Is the CCSD density matrix that of any state? H₂PCl with P–H at 2.4 Å, (4e, 4o)

The model geometry is Cs, with these bond lengths in Å: P–Cl 2.08; each P–H 1.43. Angles: H1–P–H2 92°, H1–P–Cl 97°. From there P–H1 and P–H2 are set to 2.4 Å, the pieces moving rigidly. H is the Coulomb Hamiltonian of 4 electrons in the 4 natural orbitals of a ¹A′ CASSCF/def2-SVP solution, with 15 inner orbitals (12 a′, 3 a″) kept full. This finite model is defined by its integrals in double precision, and its lower bounds say nothing about the continuum.

Orbitals (Cs labels; main atomic weights):
1 (a′): σ(P–H); P 3p 49%, H 1s 49%
2 (a″): σ(P–H); H 1s 51%, P 3p 47%
3 (a′): σ*(P–H); H 1s 50%, P 3p 46%
4 (a″): σ*(P–H); P 3p 49%, H 1s 49%

The determinant Φ with occupations |2200⟩ lies at −800.8975 hartree. E is H's lowest singlet eigenvalue, in millihartree (mEh) from there, and −E will be called the correlation energy. Which positivity conditions do the CCSD moments break, and does that take the CCSD energy below E?

Energy bounds are rounded outwards (lower ones down, upper ones up), and the Hartree–Fock, MP2, CCSD and CCSD(T) energies towards E. The bounds' gaps, and the percentages that follow, come from the printed numbers.

⟨H⟩ is linear in the one- and two-electron density matrices (the moments), so its minimum under conditions that every state obeys is a lower bound, here certified in interval arithmetic. The minimizing moments are called the optimum. With annihilators a, occupations n = a†a and their total N, ⟨B†B⟩ ≥ 0 for any linear combination B of monomials aa (D), a†a† (Q) or a†a (G). For aaa (T1) or a†aa (T2), the three-electron terms cancel in ⟨B†B + BB†⟩ ≥ 0. The moments are spin-invariant, and obey the sum rules ⟨X(N − 4)⟩ = ⟨XS_z⟩ = 0 for X = 1 or a†a.

Full CI (12 ¹A′ functions) gives a state Ψ with the leading weights |2200⟩ 0.735, |1111⟩ 0.117, |0220⟩ 0.050, |2002⟩ 0.050, |0022⟩ 0.019, |2020⟩ 0.016. Ψ proves E ≤ −123.352 and is numerically exact, so a lower bound's gap to that is its own slack. MP2, CCSD (iterated from the CISD amplitudes) and CCSD(T) are floating-point values for the same H, on the restricted Hartree–Fock solution that Φ relaxes to. Its HOMO–LUMO gap is 0.39 hartree. In mEh from Φ, it lies at −0.078, MP2 at −62.915, CCSD at −123.801 and CCSD(T) at −123.929.

The CCSD moments are symmetrized matrix elements between its left (Λ) and right states. They obey the sum rules and give its energy, but since the two states differ, squares need not be positive. Like the optima, they are uncertified. In this selection, n with no arrow counts both spins, and S is an orbital's spin.
rounded mean of | Ψ | CCSD | DQG+T1+T2 | DQG
n₁ | 1.717 | 1.704 | 1.716 | 1.707
n₂ | 1.714 | 1.706 | 1.714 | 1.708
n₃ | 0.286 | 0.295 | 0.286 | 0.292
n₄ | 0.283 | 0.295 | 0.284 | 0.293
a†₃↑a†₃↓a₁↓a₁↑ | −0.222 | −0.236 | −0.223 | −0.260
a†₄↑a†₄↓a₂↓a₂↑ | −0.222 | −0.235 | −0.223 | −0.260
a†₃↑a†₃↓a₂↓a₂↑ | −0.124 | −0.106 | −0.123 | −0.100
S₁·S₂ | −0.087 | −0.101 | −0.089 | −0.080
S₁·S₄ | −0.010 | −0.021 | −0.010 | −0.011

An eigenvalue is the least value of a condition's mean square over B with coefficients of norm 1. For the CCSD moments:
condition | eigenvalue | its operator B
D | −0.0052 | 0.71 a₃↓a₃↑ − 0.68 a₄↓a₄↑ + 0.13 a₁↓a₁↑ − 0.12 a₂↓a₂↑ + …
Q | −0.0052 | 0.71 a†₂↑a†₂↓ − 0.68 a†₁↑a†₁↓ + 0.13 a†₄↑a†₄↓ − 0.12 a†₃↑a†₃↓ + …
G | −0.0056 | 0.51 a†₂↑a₃↑ + 0.51 a†₂↓a₃↓ − 0.47 a†₁↑a₄↑ − 0.47 a†₁↓a₄↓ + …
T1 | −0.0014 | 0.60 a₄↑a₂↓a₂↑ − 0.55 a₃↓a₂↑a₁↑ + 0.36 a₃↑a₂↑a₁↓ − 0.33 a₄↑a₁↓a₁↑ + 0.19 a₃↑a₂↓a₁↑ + …
T2 | −0.0086 | 0.45 n₃↓a₁↑ + 0.40 n₃↑a₁↑ − 0.33 a†₁↓a₃↓a₃↑ + 0.30 n₄↑a₁↑ + 0.26 a†₂↓a₄↑a₃↓ + …

CCSD violates D, for example on orbitals 1 [σ(P–H)] and 3, 4 [σ*(P–H)]. Take B₁ = a₁↓a₁↑, B₂ = a₄↓a₄↑ and B₃ = a₃↓a₃↑.
rounded mean of | Ψ | CCSD
B₁†B₁ = n₁↑n₁↓ | 0.8000 | 0.7827
B₂†B₂ = n₄↑n₄↓ | 0.0833 | 0.0779
B₃†B₃ = n₃↑n₃↓ | 0.0847 | 0.0778
B₁†B₂ = a†₁↑a†₁↓a₄↓a₄↑ | −0.1196 | −0.1080
B₁†B₃ = a†₁↑a†₁↓a₃↓a₃↑ | −0.2222 | −0.2357
B₂†B₃ = a†₄↑a†₄↓a₃↓a₃↑ | 0.0545 | 0.0604
For B = B₁ − 2B₂ + 4B₃, the last column gives ⟨B†B⟩ = 0.7827 + 4×0.0779 + 16×0.0778 + 4×0.1080 − 8×0.2357 − 16×0.0604 = −0.0809, against 0.3172 in Ψ.

CCSD violates Q, for example on orbitals 1, 2 [σ(P–H)] and 4 [σ*(P–H)]. Take B₁ = a†₄↑a†₄↓, B₂ = a†₁↑a†₁↓ and B₃ = a†₂↑a†₂↓.
rounded mean of | Ψ | CCSD
B₁†B₁ = (1−n₄↑)(1−n₄↓) = 1 − n₄↑ − n₄↓ + n₄↑n₄↓ | 0.8000 | 0.7832
B₂†B₂ = (1−n₁↑)(1−n₁↓) = 1 − n₁↑ − n₁↓ + n₁↑n₁↓ | 0.0833 | 0.0784
B₃†B₃ = (1−n₂↑)(1−n₂↓) = 1 − n₂↑ − n₂↓ + n₂↑n₂↓ | 0.0847 | 0.0773
B₁†B₂ = a₄↓a₄↑a†₁↑a†₁↓ = a†₁↑a†₁↓a₄↓a₄↑ | −0.1196 | −0.1080
B₁†B₃ = a₄↓a₄↑a†₂↑a†₂↓ = a†₂↑a†₂↓a₄↓a₄↑ | −0.2221 | −0.2349
B₂†B₃ = a₁↓a₁↑a†₂↑a†₂↓ = a†₂↑a†₂↓a₁↓a₁↑ | 0.0545 | 0.0604
For B = B₁ − 2B₂ + 4B₃, the last column gives ⟨B†B⟩ = 0.7832 + 4×0.0784 + 16×0.0773 + 4×0.1080 − 8×0.2349 − 16×0.0604 = −0.0800, against 0.3180 in Ψ.

CCSD violates G, for example on orbitals 1, 2 [σ(P–H)] and 3, 4 [σ*(P–H)]. Take B₁ = a†₃↑a₂↓, B₂ = a†₄↑a₁↓ and B₃ = a†₂↑a₃↓.
rounded mean of | Ψ | CCSD
B₁†B₁ = n₂↓(1−n₃↑) = n₂↓ − n₂↓n₃↑ | 0.7747 | 0.7474
B₂†B₂ = n₁↓(1−n₄↑) = n₁↓ − n₁↓n₄↑ | 0.7761 | 0.7468
B₃†B₃ = (1−n₂↑)n₃↓ = n₃↓ − n₂↑n₃↓ | 0.0609 | 0.0415
B₁†B₂ = a†₂↓a₃↑a†₄↑a₁↓ = −a†₂↓a†₄↑a₃↑a₁↓ | 0.0393 | 0.0395
B₁†B₃ = a†₂↓a₃↑a†₂↑a₃↓ = −a†₂↑a†₂↓a₃↓a₃↑ | 0.1237 | 0.1063
B₂†B₃ = a†₁↓a₄↑a†₂↑a₃↓ = −a†₁↓a†₂↑a₄↑a₃↓ | 0.1603 | 0.1529
For B = B₁ + 2B₂ − 9B₃, the last column gives ⟨B†B⟩ = 0.7474 + 4×0.7468 + 81×0.0415 + 4×0.0395 − 18×0.1063 − 36×0.1529 = −0.1637, against 0.9718 in Ψ.

CCSD violates T1, for example on orbitals 1, 2 [σ(P–H)] and 3, 4 [σ*(P–H)]. Take B₁ = a₄↑a₂↓a₂↑ and B₂ = a₃↓a₂↑a₁↑ (braces are anticommutators).
rounded mean of | Ψ | CCSD
{B₁†, B₁} = n₂↑n₂↓n₄↑ + (1−n₂↑)(1−n₂↓)(1−n₄↑) = 1 − n₂↑ − n₂↓ − n₄↑ + n₂↑n₂↓ + n₂↑n₄↑ + n₂↓n₄↑ | 0.0299 | 0.0278
{B₂†, B₂} = n₁↑n₂↑n₃↓ + (1−n₁↑)(1−n₂↑)(1−n₃↓) | 0.0007 | 0.0019
{B₁†, B₂} = −[n₂↑ + (1−n₂↑)]a†₂↓a†₄↑a₃↓a₁↑ = −a†₂↓a†₄↑a₃↓a₁↑ | 0.0044 | 0.0086
In the last column the cross term's size exceeds the Cauchy–Schwarz limit √(0.0278×0.0019) = 0.0073. For B = B₁ − 3B₂, ⟨B†B + BB†⟩ = 0.0278 + 9×0.0019 − 6×0.0086 = −0.0067, against 0.0098 in Ψ.

The lower bounds L are:
conditions | L | gap over −E | seconds
DQ | −201.353 | 63% | 0.01
DQG | −125.831 | 2.0% | 0.03
DQG+T1 | −123.748 | 0.32% | 0.03
DQG+T1+T2 | −123.432 | 0.065% | 0.06
Each comes with an identity ⟨H⟩ − L = a sum of squares, which holds for any moments that obey the sum rules. Split by condition, the certificates found give, in mEh:
certificate | moments | D | Q | G | T1 | T2 | rounding | ⟨H⟩ − L
DQ | Ψ | 40.955 | 37.045 | – | – | – | 0.001 | 78.001
DQ | CCSD | 40.294 | 37.257 | – | – | – | 0.001 | 77.552
DQG | Ψ | 0.400 | 0.139 | 1.938 | – | – | 0.002 | 2.479
DQG | CCSD | 0.013 | 0.066 | 1.949 | – | – | 0.002 | 2.030
DQG+T1 | Ψ | 0.008 | 0.243 | 0.073 | 0.071 | – | 0.001 | 0.396
DQG+T1 | CCSD | −0.215 | −0.457 | 0.422 | 0.195 | – | 0.002 | −0.053
DQG+T1+T2 | Ψ | 0.004 | 0.004 | 0.036 | 0.004 | 0.032 | 0.000 | 0.080
DQG+T1+T2 | CCSD | −0.159 | −0.260 | 0.248 | 0.038 | −0.237 | 0.001 | −0.369

DQG+T1 already shows that CCSD is below E, and DQG+T1+T2 puts it at least 0.369 mEh below (about 0.30% of −E). The most negative term of the DQG+T1 certificate is from Q. DQG+T1 already shows that CCSD(T) is below E, and DQG+T1+T2 puts it at least 0.497 mEh below (about 0.40% of −E). MP2 is at least 60.437 mEh above E (about 49% of −E).